Raising a lower bound with many small moment matrices: one Si–C σ bond and one Si–H σ bond of the molecule C=C=C=C[SiH3] with its C3–C4–Si–H9 dihedral at 30°

The molecule C₄H₆Si (SMILES C=C=C=C[SiH3], with its heavy atoms numbered from the left), turned about its C4–Si bond so that the dihedral C3–C4–Si–H9 is 30° (from 0°). Bond lengths in Å: C4–Si 1.88; Si–H10 1.47. We keep 4 electrons in 4 atom-centred combinations of RHF/6-31G orbitals, and freeze the other 40. They are 1 = sp(C4→Si), 2 = sp(Si→C4), 3 = sp(Si→H10), 4 = s(H10).

Let a_p and b_p remove an up and a down electron from orbital p, and E_pq = a_p†a_q + b_p†b_q. Then H = Σ h_pq E_pq + ½ Σ (pq|rs) (E_pq E_rs − δ_qr E_ps) is defined by these rounded integrals, with h_pq = h_qp and (pq|rs) = (qp|rs) = (rs|pq). Any others are set to zero. That can drop small repulsion integrals, apart from their mean field, which we add to h. With that and the rounding, this H is only a model of the active space. Energies are in millihartree.
h11 = −1500, h22 = −1289, h33 = −1291, h44 = −1369, h12 = −332, h13 = −29, h14 = −4, h23 = −132, h24 = −22, h34 = −318
(11|11) = 753, (11|22) = 377, (11|33) = 280, (11|44) = 213, (22|22) = 443, (22|33) = 387, (22|44) = 284, (33|33) = 463, (33|44) = 383, (44|44) = 797
(12|12) = 15, (13|13) = 3, (23|23) = 47, (24|24) = 4, (34|34) = 12
(11|12) = 17, (11|13) = −19, (11|23) = 28, (11|24) = 5, (11|34) = −8, (22|12) = 27, (22|13) = −2, (22|23) = 26, (22|24) = 4, (22|34) = −2, (33|12) = 4, (33|13) = 5, (33|23) = 23, (33|24) = −2, (33|34) = 18, (44|12) = −3, (44|13) = 4, (44|23) = 21, (44|24) = −17, (44|34) = 14
(12|23) = 7, (12|34) = −2, (13|23) = −4, (23|34) = 4

E₀ is the lowest energy of this finite-basis H for 4 electrons with total spin 0. ⟨H⟩ is linear in the moments γ_pq = ⟨E_pq⟩ and Γ(pq|rs) = ⟨E_pq E_rs⟩ − δ_qr γ_ps, the spin-free one- and two-electron reduced density matrices (RDMs). As H is real, we can take the state to be real, with γ_pq = γ_qp and Γ(pq|rs) = Γ(rs|pq) = Γ(qp|sr). Minimizing ⟨H⟩ over all values of the moments that meet a chosen set of necessary conditions is a semidefinite program, and gives a lower bound (the variational 2-RDM method, or bootstrap).

Our operators are the excitations E_pq, the triplet excitations M_pq = √6 b_p†a_q, the singlet pairs S_pq = b_q a_p + b_p a_q, the triplet pairs T_pq = √6 a_q a_p, the hole pairs S† and T†, and c_p = √2 a_p and c†. The square roots only clear fractions. Averaging a state over all directions of its spin leaves γ and Γ unchanged, so we always do so, for trial states too. Then γ and Γ determine the averages of our operators' products. Normal ordering gives
⟨E_pq†E_rs⟩ = δ_pr γ_qs + Γ(qp|rs)
⟨M_pq†M_rs⟩ = 3δ_pr γ_qs − Γ(qp|rs) − 2Γ(qs|rp)
⟨S_pq†S_rs⟩ = Γ(pr|qs) + Γ(ps|qr)
⟨T_pq†T_rs⟩ = Γ(pr|qs) − Γ(ps|qr)
For holes, add 2δ_pq w_rs + 2δ_rs w_pq − δ_ps w_rq − δ_rq w_ps to each Γ(pq|rs), where w = δ − γ.

The N-representability conditions that we impose are:
- Sum rules, two for the number of electrons and one for the total spin: R = Σ γ_pp − 4, R_pq = Σ_r Γ(pq|rr) − 3γ_pq and V_pq = Σ_r Γ(pr|rq) are zero.
- Box bounds: 0 ≤ γ_pp ≤ 2, 0 ≤ Γ(pp|qq) ≤ 4, and any other γ is within ±1 and Γ within ±2.
- ⟨A†A⟩ ≥ 0 for each single operator A above.
- The square O†O has ⟨O†O⟩ ≥ 0 for every real combination O of the operators in a chosen basis, so that their moment matrix ⟨A†B⟩ is positive semidefinite. It has a block for each type of operator, and the constant 1 counts as type E. Complete blocks give the P (S, T), Q (S†, T†) and G (E, M) conditions.

This H is small enough to diagonalize, so we do that first. To make a trial state, we take the main kets of the exact lowest state, and optimize and round their amplitudes. This trial state, which we don't normalize, gives an upper bound. In its kets, pq creates the singlet pair a_p†b_q† + a_q†b_p†, and pp creates a_p†b_p†.
ψ = 200|11 34⟩ + 182|11 44⟩ + 174|12 34⟩ + 158|12 44⟩ + 150|11 33⟩ + 127|12 33⟩ + 104|22 34⟩ + 97|22 44⟩ + 75|22 33⟩ − 16|14 33⟩ + 11|13 44⟩ − 11|14 22⟩ + 8|11 24⟩ − 8|24 33⟩ − 7|13 22⟩ − 6|11 22⟩ + 5|23 44⟩ + 4|11 23⟩ + 4|14 23⟩
Its energy is U ≈ −4596.220, and its correlation energy, counted from the determinant of its most occupied natural orbitals, is 21. The orbitals hold 1.26, 0.73, 0.91 and 1.09 electrons, each rounded separately. By the gap we mean U minus the lower bound, and by a gain or loss a rise or fall of the lower bound. We also solve with complete blocks beforehand, and use that bound and E₀ to judge our progress and decide when to stop.

We start with an empty basis. The bound is then −5919.

Small matrices are cheaper than large ones, so instead of enlarging that basis we now choose small sets of operators of one type, and require each set's own moment matrix to be positive semidefinite. Sets may overlap. A step can start a new set, extend one, or merge two, and its cost is the number of new entries below the diagonal. At each step we look for moves that would rule out the current minimizer, and shortlist them by cheap estimates that use ψ. We try each candidate by solving again, and keep the one that gains most for its cost. Those that we show or work through are picked afterwards: the best of each sort of move, and a random sample of the others. Choices are made before rounding, and ties or very near ties are broken arbitrarily. Gains, losses and computed bounds follow from the rounded gaps, so a very small gain or loss shows as zero. Moments, matrix entries, weights and other diagnostics are each rounded from unrounded values, so they can disagree in the last digits, or show as zero when small. Numbers are computed in floating point unless they are called proved. Proved bounds are rounded outwards, and the windows between them come from the printed numbers. By the minimizer we mean the optimal moments, taken near their analytic centre if they aren't unique.

Steps 1 to 15, showing only what we keep:
step | gap | choice | cost | gain
1 | 1323 | start {M11, M31} | 1 | 92
2 | 1231 | start {S22, S33} | 1 | 89
3 | 1142 | start {S24, S44} | 1 | 82
4 | 1060 | start {S12†, S22†} | 1 | 57
5 | 1003 | start {S11†, S12†} | 1 | 87
6 | 916 | start {S11, S12} | 1 | 157
7 | 759 | start {T12, T23} | 1 | 48
8 | 711 | start {T23, T34} | 1 | 35
9 | 676 | merge {S12†, S22†} and {S11†, S12†} | 1 | 34
10 | 642 | start {E22, E43} | 1 | 28
11 | 614 | start {S13†, S22†} | 1 | 27
12 | 587 | start {S33†, S44†} | 1 | 24
13 | 563 | start {E32, E33} | 1 | 24
14 | 539 | start {M32, M33} | 1 | 26
15 | 513 | start {E11, E13} | 1 | 29

The dual solution is a certificate: it writes ⟨H⟩ as the bound plus nonnegative terms, such as weighted squares. A term's slack is its value in ψ, so the slacks add up to the gap and show where the bound, or ψ, falls short. In a tight certificate, an operator's square can therefore have a large weight only if the operator nearly annihilates ψ. A certificate's split into squares isn't unique, so squares that we quote in different places can come from different splits.

Step 16. The gap is 484. We try 21 candidates, and show 7.
Slack in each block or other part of the certificate, leaving out any that rounds to zero: box bounds 236, single operators 15, E 70, M 32, S 74, S† 51, T 6.
Terms with most slack, taking at most one from each block: the square of S44 − 0.17 S24 with weight 60 has 61; the square of S44† + 0.05 S33† with weight 57 has 42.
The off-diagonal moments that lower the minimizer's energy most, relative to ψ, are γ23 = 0.73 (0.06 in ψ; coefficient −264 in ⟨H⟩, counting every term with this moment), Γ(11|23) = −1.80 (0.06 in ψ; coefficient 56 in ⟨H⟩), Γ(33|34) = −2 (0.44 in ψ; coefficient 36 in ⟨H⟩) and γ24 = 1 (0.00 in ψ; coefficient −44 in ⟨H⟩).
candidate | a violated O | ⟨O†O⟩ | in ψ | cost | gain
add M34 to {M32, M33} | M34 − 0.9 M33 | −14 | <0.1 | 2 | 26
start {E13, E32} | E13 − E32 | −3.2 | 0.73 | 1 | 12
start {E23, E44} | E23 − 0.9 E44 | −2.2 | 1.7 | 1 | 17
start {M33, M34} | M34 − 0.9 M33 | −14 | <0.1 | 1 | 20
start {S12, S33} | S33 − 0.9 S12 | −5.9 | 1.5 | 1 | 13
start {S12†, S33†} | S33† − 0.9 S12† | −5.6 | 1.8 | 1 | 12
start {T13†, T23†} | T13† + T23† | −5.0 | 0.16 | 1 | 20
We start {M33, M34}.

Step 17. The gap is 464. We try 22 candidates, and show 5.
The minimizer has Γ(34|44) = −0.83 (0.54 in ψ; coefficient 28 in ⟨H⟩), γ33 = 0.92, γ34 = 1, γ44 = 1.01, Γ(33|44) = 0.79, Γ(34|43) = 0.78 and Γ(44|44) = 0.02. For O = S44† + 0.8 S34†,
⟨O†O⟩ = [4 − 4γ44 + 2Γ(44|44)] + 0.64[2 − γ33 − γ44 + Γ(33|44) + Γ(34|43)] + 1.6[2Γ(34|44) − 2γ34] = 0.00 + 1.05 − 5.86 = −4.81, against 0.01 in ψ.
candidate | a violated O | ⟨O†O⟩ | in ψ | cost | gain
add M43 to {M32, M33} | M43 − 0.9 M32 | −8.6 | 2.1 | 2 | 43
add S34† to {S33†, S44†} | S44† + 0.8 S34† | −4.8 | 0.01 | 2 | 56
start {M33, M42} | M42 + 0.8 M33 | −7.9 | 2.0 | 1 | 8
start {M43, M44} | M43 − 0.8 M44 | −6.5 | 0.02 | 1 | 43
start {S34†, S44†} | S44† + 0.8 S34† | −4.8 | 0.01 | 1 | 54
We start {S34†, S44†}.

Step 18. The gap is 410. We try 23 candidates, and show 5.
The minimizer has Γ(12|33) = −0.30 (0.87 in ψ; coefficient 8 in ⟨H⟩) and Γ(13|32) = 0.70 (−0.44 in ψ; coefficient −8 in ⟨H⟩). For A = T13† and B = T23†,
⟨A†A⟩ = 6 − 3γ11 − 3γ33 + Γ(11|33) − Γ(13|31) = 1.19
⟨A†B⟩ = −3γ12 + Γ(12|33) − Γ(13|32) = −4, ⟨B†B⟩ = 6 − 3γ22 − 3γ33 + Γ(22|33) − Γ(23|32) = 1.82
So O = A + 0.9B has ⟨O†O⟩ = −4.5, against 0.08 in ψ.
candidate | a violated O | ⟨O†O⟩ | in ψ | cost | gain
add E44 to {E22, E43} | E44 − 0.8 E43 − 0.7 E22 | −2.8 | 0.25 | 2 | 66
start {E12, E44} | E44 − 0.9 E12 | −1.5 | 0.75 | 1 | 12
start {E14, E24} | E14 + 0.8 E24 | −2.3 | 0.02 | 1 | 12
start {S34, S44} | S44 − 0.7 S34 | −1.8 | 0.06 | 1 | 56
start {T13†, T23†} | T13† + 0.9 T23† | −4.5 | 0.08 | 1 | 20
We start {S34, S44}.

Step 19. The gap is 354. We try 23 candidates, and show 7.
Terms with most slack: the square of E32 − 0.61 E33 with weight 44 has 33; 14(2 − Γ(23|44)) has 27; the square of E13 − 0.37 E11 with weight 38 has 22.
candidate | a violated O | ⟨O†O⟩ | in ψ | cost | gain
add M43 to {M32, M33} | M43 − 0.9 M32 | −8.8 | 2.1 | 2 | 28
start {M13, M31} | M13 − 0.9 M31 | −9.0 | 2.6 | 1 | 5
start {M24, M42} | M42 − 0.9 M24 | −8.8 | 2.6 | 1 | 7
start {M32, M43} | M43 − 0.9 M32 | −8.8 | 2.1 | 1 | 13
start {S12, S33} | S33 − 0.9 S12 | −5.6 | 1.5 | 1 | 13
start {T14, T24} | T14 − T24 | −4.9 | 0.16 | 1 | 19
start {T13†, T23†} | T13† + T23† | −4.9 | 0.16 | 1 | 19
We start {T14, T24}.

Step 20. The gap is 335. We try 22 candidates, and show 8.
The minimizer has Γ(13|23) = 2 (0.00 in ψ; coefficient −8 in ⟨H⟩), Γ(11|22) = 0.71, Γ(12|21) = 0.65 and Γ(33|33) = 0.22. For O = S33 − 0.9 S12,
⟨O†O⟩ = 2Γ(33|33) + 0.81[Γ(11|22) + Γ(12|21)] − 3.6Γ(13|23) = 0.44 + 1.10 − 7.20 = −5.66, against 1.5 in ψ.
candidate | a violated O | ⟨O†O⟩ | in ψ | cost | gain
add E43 to {E32, E33} | E32 + 0.7 E43 | −1.5 | 1.2 | 2 | 19
add M43 to {M32, M33} | M43 − 0.9 M32 | −8.8 | 2.1 | 2 | 29
add S24† to {S33†, S44†} | S24† + S33† | −6.5 | 1.7 | 2 | 24
start {E32, E44} | E32 − 0.8 E44 | −1.8 | 1.3 | 1 | 17
start {M12, M13} | M12 − M13 | −13 | 1.5 | 1 | 8
start {M13, M31, M32} | M13 − 0.9 M31 + 0.8 M32 | −24 | 1.2 | 3 | 26
start {S12, S33} | S33 − 0.9 S12 | −5.7 | 1.5 | 1 | 13
start {S12†, S33†} | S33† − 0.9 S12† | −5.3 | 1.8 | 1 | 12
We start {E32, E44}.

Step 21. The gap is 318. We try 23 candidates, and show 4.
Off the diagonal, the energy is lowered most by γ23 = 0.72 (0.06 in ψ; coefficient −264 in ⟨H⟩), Γ(11|23) = −0.74 (0.06 in ψ; coefficient 56 in ⟨H⟩), γ24 = 1 (0.00 in ψ; coefficient −44 in ⟨H⟩) and γ12 = 1 (0.95 in ψ; coefficient −664 in ⟨H⟩).
The minimizer has Γ(23|43) = −2 (0.03 in ψ; coefficient 8 in ⟨H⟩), γ22 = 0.78, γ33 = 0.90, Γ(22|33) = 0.27, Γ(23|32) = −0.27, Γ(33|44) = 0.77 and Γ(34|43) = 0.77. For O = M43 − 0.9 M32,
⟨O†O⟩ = [3γ33 − 2Γ(33|44) − Γ(34|43)] + 0.81[3γ22 − 2Γ(22|33) − Γ(23|32)] + 5.4Γ(23|43) = 0.39 + 1.68 − 10.80 = −8.73, against 2.1 in ψ.
candidate | a violated O | ⟨O†O⟩ | in ψ | cost | gain
add M43 to {M32, M33} | M43 − 0.9 M32 | −8.7 | 2.1 | 2 | 26
start {M13, M32} | M13 + 0.9 M32 | −8.6 | 2.0 | 1 | 13
start {M24, M42} | M42 − 0.9 M24 | −9.0 | 2.6 | 1 | 6
start {S24, S33} | S24 + S33 | −7.0 | 1.2 | 1 | 14
We start {S24, S33}.

Step 22. The gap is 304. We try 23 candidates, and show 6.
Slack by part: box bounds 127, single operators 19, E 66, M 33, S 33, S† 20, T 6.
candidate | a violated O | ⟨O†O⟩ | in ψ | cost | gain
add S33 to {S11, S12} | S33 + 0.9 S11 | −5.7 | 1.8 | 2 | 20
start {E13, E32} | E13 − 0.9 E32 | −3.0 | 0.66 | 1 | 13
start {E42, E44} | E42 − 0.6 E44 | −0.89 | 0.91 | 1 | 10
start {M13, M31, M32} | M13 − 0.9 M31 + 0.8 M32 | −24 | 1.2 | 3 | 25
start {M13, M44} | M13 + 0.9 M44 | −8.7 | 2.6 | 1 | 3
start {S23†, S33†} | S23† + 0.8 S33† | −1.4 | 1.2 | 1 | 15
We start {S23†, S33†}.

Step 23. The gap is 289.4. We try 23 candidates, and show 7.
candidate | a violated O | ⟨O†O⟩ | in ψ | cost | gain
merge {S33†, S44†} and {S34†, S44†} | S44† + 0.9 S33† + 0.8 S34† | −1.9 | 0.69 | 1 | 7.6
add E32 to {E11, E13} | E13 − 0.9 E32 | −3.0 | 0.66 | 2 | 20.4
start {E13, E32} | E13 − 0.9 E32 | −3.0 | 0.66 | 1 | 13.4
start {M24, M42} | M42 − 0.9 M24 | −8.7 | 2.6 | 1 | 6.6
start {S12†, S33†} | S12† − S33† | −5.6 | 2.0 | 1 | 11.2
start {S22†, S44†} | S44† + 0.9 S22† | −5.7 | 1.8 | 1 | 6.4
start {T23†, T34†} | T34† − 0.7 T23† | −3.1 | 0.90 | 1 | 11.4
We start {E13, E32}.

Step 24. The gap is 276.0. We try 22 candidates, and show 4.
The minimizer has Γ(34|34) = −0.35 (0.40 in ψ; coefficient 12 in ⟨H⟩). For A = S44†, B = S33† and C = S34†,
⟨A†A⟩ = 4 − 4γ44 + 2Γ(44|44) = 0.47
⟨A†B⟩ = 2Γ(34|34) = −0.69, ⟨B†B⟩ = 4 − 4γ33 + 2Γ(33|33) = 1.03
⟨A†C⟩ = −2γ34 + 2Γ(34|44) = −0.81, ⟨B†C⟩ = −2γ34 + 2Γ(33|34) = −1.09, ⟨C†C⟩ = 2 − γ33 − γ44 + Γ(33|44) + Γ(34|43) = 1.40
So O = A + 0.9B + 0.8C has ⟨O†O⟩ = −1.9, against 0.69 in ψ.
candidate | a violated O | ⟨O†O⟩ | in ψ | cost | gain
merge {S33†, S44†} and {S34†, S44†} | S44† + 0.9 S33† + 0.8 S34† | −1.9 | 0.69 | 1 | 7.6
add S33 to {S34, S44} | S33 − 0.8 S34 + 0.8 S44 | −2.2 | 0.54 | 2 | 22.7
start {T12, T14} | T12 − 0.7 T14 | −3.1 | 0.90 | 1 | 11.2
start {c2†, c3†, c4†} | c4† + 0.8 c3† + 0.7 c2† | −1.4 | 0.60 | 3 | 19.4
We add S33 to {S34, S44}.

Step 25. The gap is 253.3. We try 20 candidates, and show 6.
Terms with most slack: the square of E32 − 0.58 E33 with weight 45 has 33; the square of E13 − 0.32 E11 with weight 44 has 23; the square of S23† + 0.56 S33† with weight 19 has 18.
The minimizer has Γ(22|23) = 2 (0.02 in ψ; coefficient 52 in ⟨H⟩), γ22 = 0.73, γ23 = 0.54, γ33 = 0.92, Γ(22|22) = 0.09 and Γ(23|32) = −0.28. For O = E22 − E23,
⟨O†O⟩ = [γ22 + Γ(22|22)] + [γ33 + Γ(23|32)] − 2[γ23 + Γ(22|23)] = 0.82 + 0.64 − 5.08 = −3.62, against 1.3 in ψ.
candidate | a violated O | ⟨O†O⟩ | in ψ | cost | gain
merge {S24, S44} and {S24, S33} | S24 + S33 − 0.9 S44 | −2.3 | 0.54 | 1 | 5.9
add E44 to {E22, E43} | E44 − 0.9 E22 − 0.8 E43 | −1.4 | 0.46 | 2 | 13.0
start {E22, E23} | E22 − E23 | −3.6 | 1.3 | 1 | 7.3
start {M24, M42} | M42 − 0.9 M24 | −9.4 | 2.6 | 1 | 7.1
start {M33, M42} | M42 + 0.9 M33 | −9.1 | 2.3 | 1 | 6.9
start {T12, T14} | T12 − 0.8 T14 | −3.7 | 1.2 | 1 | 12.8
We start {T12, T14}.

Steps 26 to 32, showing only what we keep:
step | gap | choice | cost | gain
26 | 240.5 | merge {M32, M33} and {M33, M34} | 1 | 8.6
27 | 231.9 | add E34 to {E32, E33} | 2 | 27.4
28 | 204.5 | start {S22, S23} | 1 | 7.9
29 | 196.6 | start {E13, E23} | 1 | 7.3
30 | 189.3 | start {S22, S44} | 1 | 7.2
31 | 182.1 | add E31 to {E13, E32} | 2 | 13.6
32 | 168.5 | start {S14†, S24†} | 1 | 19.5

We stop here to keep the program small. We end with 25 sets and 35 entries, for which the bound is −4745.2 and the gap is 149.0:
set | loss if removed
E22, E43 | 0.0
E11, E13 | 19.5
E32, E44 | 17.7
E32, E33, E34 | 95.3
E13, E23 | 30.2
E13, E31, E32 | 23.1
M11, M31 | 20.9
M32, M33, M34 | 97.7
S22, S33 | 81.7
S24, S44 | 68.0
S11, S12 | 81.5
S24, S33 | 13.2
S33, S34, S44 | 66.6
S22, S23 | 7.4
S22, S44 | 6.6
S11†, S12†, S22† | 184
S13†, S22† | 21.7
S33†, S44† | 7.1
S34†, S44† | 99.3
S23†, S33† | 0.0
S14†, S24† | 19.5
T12, T23 | 46.6
T23, T34 | 40.5
T14, T24 | 30.8
T12, T14 | 46.5
Merging all the sets of each type would take 138 entries and leave a gap of 8.17.

Completing every block, which gives all of P, Q and G, would leave a gap of 0.478. Adding the T1 and T2 conditions as well, ⟨O†O + OO†⟩ ≥ 0 for every cubic O, would leave 0.025.

For a proof in whole numbers, we take the conditions that we chose, and leave out operators or split blocks wherever that loses little. We then search for whole numbers near their sum-of-squares certificate for 2⟨H⟩, by lattice reduction and simulated annealing. Each Gram matrix Z below is given by its lower triangle. It is positive semidefinite, since in Gaussian elimination no pivot is negative, and a zero pivot has only zeros beside it, and so Σ Z_AB ⟨A†B⟩ ≥ 0.

E13: 52
E11: −27 15
Pivots: 52, 1.0

E32: 25
E44: −14 8
Pivots: 25, 0.16

E33: 133
E34: −107 87
E32: −52 41 24
Pivots: 133, 0.92, 2.9

E13: 154
E23: 146 139
Pivots: 154, 0.58

E32: 71
E31: −46 32
E13: −8 3 6
Pivots: 71, 2.2, 2.9

M11: 7
M31: 7 7
Pivots: 7, 0

M34: 125
M33: −115 106
M32: 15 −14 2
Pivots: 125, 0.20, 0

S22: 34
S33: 24 18
Pivots: 34, 1.1

S24: 26
S44: −21 17
Pivots: 26, 0.04

S11: 121
S12: −121 121
Pivots: 121, 0

S24: 5
S33: 4 4
Pivots: 5, 0.80

S34: 144
S33: −99 71
S44: −82 54 49
Pivots: 144, 2.9, 0.39

S23: 8
S22: −2 2
Pivots: 8, 1.5

S22: 4
S44: 2 1
Pivots: 4, 0

S11†: 290
S12†: 188 196
S22†: 8 77 70
Pivots: 290, 74, 0.20

S13†: 10
S22†: 7 5
Pivots: 10, 0.1

S44†: 61
S33†: −48 38
Pivots: 61, 0.23

S44†: 136
S34†: 98 71
Pivots: 136, 0.38

S14†: 114
S24†: 47 20
Pivots: 114, 0.62

T12: 53
T23: 14 4
Pivots: 53, 0.30

T34: 34
T23: 17 9
Pivots: 34, 0.50

T24: 72
T14: −61 52
Pivots: 72, 0.32

T12: 141
T14: −33 8
Pivots: 141, 0.28

Sum rules: −1534 R + 25 R11 + 16 R12 + 20 R13 + 218 R22 + 112 R23 + 86 R24 + 539 R33 − 8 R34 + 227 R44 − 88 V11 − 216 V12 − 5 V22 − 70 V24 − 153 V33 + 34 V44
Subtract the averages of all these from 2⟨H⟩. For example, these coefficients of 2⟨H⟩ split as follows:
γ12: −1328 = −92 (E) − 1154 (S†) − 48 (sum rules) − 34 (remainder)
γ34: −1272 = −214 (E) − 690 (M) − 392 (S†) + 24 (sum rules)
Γ(11|12): 68 = −484 (S) + 752 (S†) − 200 (sum rules)
Γ(11|34): −32 = −8 (sum rules) − 24 (remainder)
Γ(12|22): 108 = 308 (S†) − 200 (sum rules)
The remainder is −9358 − 34γ12 − 2γ13 − 16γ14 − 4γ23 − 2γ24 − 24Γ(11|34) − 2Γ(12|12) − 8Γ(12|34) + 4Γ(12|41) − 8Γ(12|43) − 4Γ(13|44) − 2Γ(23|23) + Γ(33|44), which by the box bounds is at least −9520.
So E₀ ≥ −9520/2. The computed bound was −4745.2, so this shorter proof gives up 14.8.

With the trial state, we have proved −4760.0 ≤ E₀ ≤ −4596.2, a window of 163.8, or 7.8 times ψ's correlation energy. Our earlier diagonalization gave E₀ ≈ −4596.25, so the lower bound is off by 163.75 and the upper by 0.05.